Pairing of 11 active electrons in shells on a sphere's surface: quasi-spin bounds

Above two frozen levels, the model keeps five levels (l=2, l=3, l=4, l=5, l=6) at ε = 0, 3, 7, 12, 18 (in model units), with room for 5, 7, 9, 11, 13 time-reversed pairs. Of the 11 electrons, one in l=4 stays unpaired (seniority 1), and its fixed energy 7 is left out. With p_j pairs in level j, and S₊ = Σ S_j₊ creating a pair in any state,
H = 6 p₂ + 14 p₃ + 24 p₄ + 36 p₅ − G S₊S₋, G = 1.
Bound the lowest energy E in this sector.

Bounds are rounded outwards (lower ones down, upper ones up), and the terms that go into them to the safe side. Gaps come from the printed numbers, unless stated otherwise.

Blocking leaves Ω = 5, 7, 8, 11, 13 places for 5 pairs. The levels are quasi-spins 5/2, 7/2, 4, 11/2, 13/2, with S_j₊S_j₋ = p_j(Ω_j − p_j + 1). The Fermi sea p = (5, 0, 0, 0, 0) gives E ≤ 0 − 1·(5·1) = −5. The total quasi-spin is ≤ 22, so its Casimir gives S₊S₋ ≤ 5·40 = 200 and E ≥ 0 − 1·200 = −200. The state φ that attains 200 fills each level to 5/44, and has energy (5/44)·886 − 200 ≤ −99.3.

Cooper pairs as bosons. Since p_j ≥ S_j₊S_j₋/Ω_j, Cauchy–Schwarz shows that each pair has at least the energy z, for any z < 0 with G Σ Ω_j/(2ε_j − z) ≤ 1. At z = −27.58 that sum is 1·(5/27.58 + 7/33.58 + 8/41.58 + 11/51.58 + 13/63.58) < 1, so E ≥ 5·(−27.58) ≥ −137.9.

Cauchy–Schwarz. With weights w = 0.15, 0.19, 0.19, 0.24, 0.23 of sum 1, S₊S₋ ≤ Σ S_j₊S_j₋/w_j, so H ≥ Σ f_j(p_j) with convex f_j:
f₁ = −(1/0.15) p(6 − p), increments −33.3, −20.0, −6.7, 6.7, 20.0
f₂ = 6 p − (1/0.19) p(8 − p), increments −30.8, −20.3, −9.8, 0.7, 11.3, 21.8, 32.3
f₃ = 14 p − (1/0.19) p(9 − p), increments −28.1, −17.6, −7.1, 3.5, 14.0, 24.5, 35.1, 45.6
f₄ = 24 p − (1/0.24) p(12 − p), increments −21.8, −13.5, −5.2, 3.2, …, 61.5
f₅ = 36 p − (1/0.23) p(14 − p), increments −20.5, −11.8, −3.1, 5.6, …, 83.8
The 5 smallest increments end at −20.5 (next: −20.3) and give p = (1, 1, 1, 1, 1), so E ≥ −33.34 − 30.85 − 28.11 − 21.84 − 20.53 ≥ −134.7.

Two-level pieces. Write H as a sum of four pieces, each with one step of the spectrum and a share of G, so that E is at least the sum of their minima. With q pairs above level k, a piece is tridiagonal in q, for two quasi-spins that Perron–Frobenius makes maximal.
k | piece | quasi-spins | q | lowest ≥
1 | 6 q − 0.19 S₊S₋ | 5/2, 39/2 | 0 to 5 | −14.53
2 | 8 q − 0.28 S₊S₋ | 6, 16 | 0 to 5 | −32.55
3 | 10 q − 0.31 S₊S₋ | 10, 12 | 0 to 5 | −42.72
4 | 12 q − 0.22 S₊S₋ | 31/2, 13/2 | 0 to 5 | −35.16
Piece 1 has diagonal (−0.95, −2.93, −4.15, −4.61, −4.31, −3.25) and off-diagonal −0.19·(√195, √608, √999, √1152, √875). Shifted by 14.53, its pivots are 13.6, 11.1, 8.40, 5.63, 2.83, 0.11 > 0.
Piece 2 has diagonal (−11.2, −11.04, −9.76, −7.36, −3.84, 0.8) and off-diagonal −0.28·(√1280, √2232, √2700, √2552, √1680). Shifted by 32.55, its pivots are 21.4, 16.8, 12.4, 8.09, 3.98, 0.28 > 0.
Piece 3 has diagonal (−24.8, −18.52, −11, −2.24, 7.76, 19) and off-diagonal −0.31·(√1920, √3128, √3564, √3192, √2000). Shifted by 42.72, its pivots are 17.9, 13.9, 10.1, 6.57, 3.77, 11 > 0.
Summing all four, E ≥ −125.0.

Barta. No off-diagonal element of H is positive, so E is at least the least local energy Hψ/ψ of any ψ > 0. With the amplitude Π x_j^p_j on each placement of the 5 pairs, Hψ/ψ = Σ 2ε_j p_j − G[5 + (Σ p_j/x_j)(Σ (Ω_j − p_j) x_j)]. For x = 1, 0.821, 0.663, 0.535, 0.434, the five lowest of the 126 fillings p and the highest are
(0, 0, 5, 0, 0): 70 − 1·(5 + 7.5415·24.263) ≥ −117.98
(0, 5, 0, 0, 0): 30 − 1·(5 + 6.0902·23.473) ≥ −117.96
(5, 0, 0, 0, 0): 0 − 1·(5 + 5·22.578) ≥ −117.89
(0, 1, 4, 0, 0): 62 − 1·(5 + 7.2513·24.105) ≥ −117.80
(1, 4, 0, 0, 0): 24 − 1·(5 + 5.8722·23.294) ≥ −117.79
(2, 0, 0, 0, 3): 108 − 1·(5 + 8.9125·24.276) ≥ −113.36
So E ≥ −117.98.

The projected BCS state (S₁₊ + 0.83 S₂₊ + 0.67 S₃₊ + 0.54 S₄₊ + 0.43 S₅₊)⁵|blocked⟩/5! has a squared norm of about 15038, the t⁵ coefficient of (1 + t)⁵ (1 + 0.6889 t)⁷ (1 + 0.4489 t)⁸ (1 + 0.2916 t)¹¹ (1 + 0.1849 t)¹³. It has ⟨p⟩ ≈ 1.20, 1.24, 0.971, 0.898, 0.690 and, from unrounded values, Σ 2ε_j⟨p_j⟩ ≤ 67.4203 and ⟨S₊S₋⟩ ≥ 183.5365, so E ≤ 67.4203 − 1·183.5365 ≤ −116.116. Barta's least and greatest local energies Hψ/ψ for a converged ψ > 0 (126 components, 20 ms) give −116.121 ≤ E ≤ −116.120, with ⟨p⟩ ≈ 1.20, 1.24, 0.977, 0.891, 0.693. That upper bound is a gain of 111.12 on the sea, of which this projected state misses 0.0036%.

The column G = 1 gives the gap from each lower bound above to −116.120, as a share of that gain. The other two use their own gains, and retuned, unrounded bounds.
method | G = 0.25 | G = 1 | G = 4 | time
Casimir | 1446% | 75% | 14% | <1 ms
bosons | 267% | 20% | 9.2% | 0.1 s
Cauchy–Schwarz | 42% | 17% | 11% | 40 ms
two-level pieces | 254% | 8.0% | 0.35% | 40 ms
Barta | 109% | 1.7% | 0.064% | 20 ms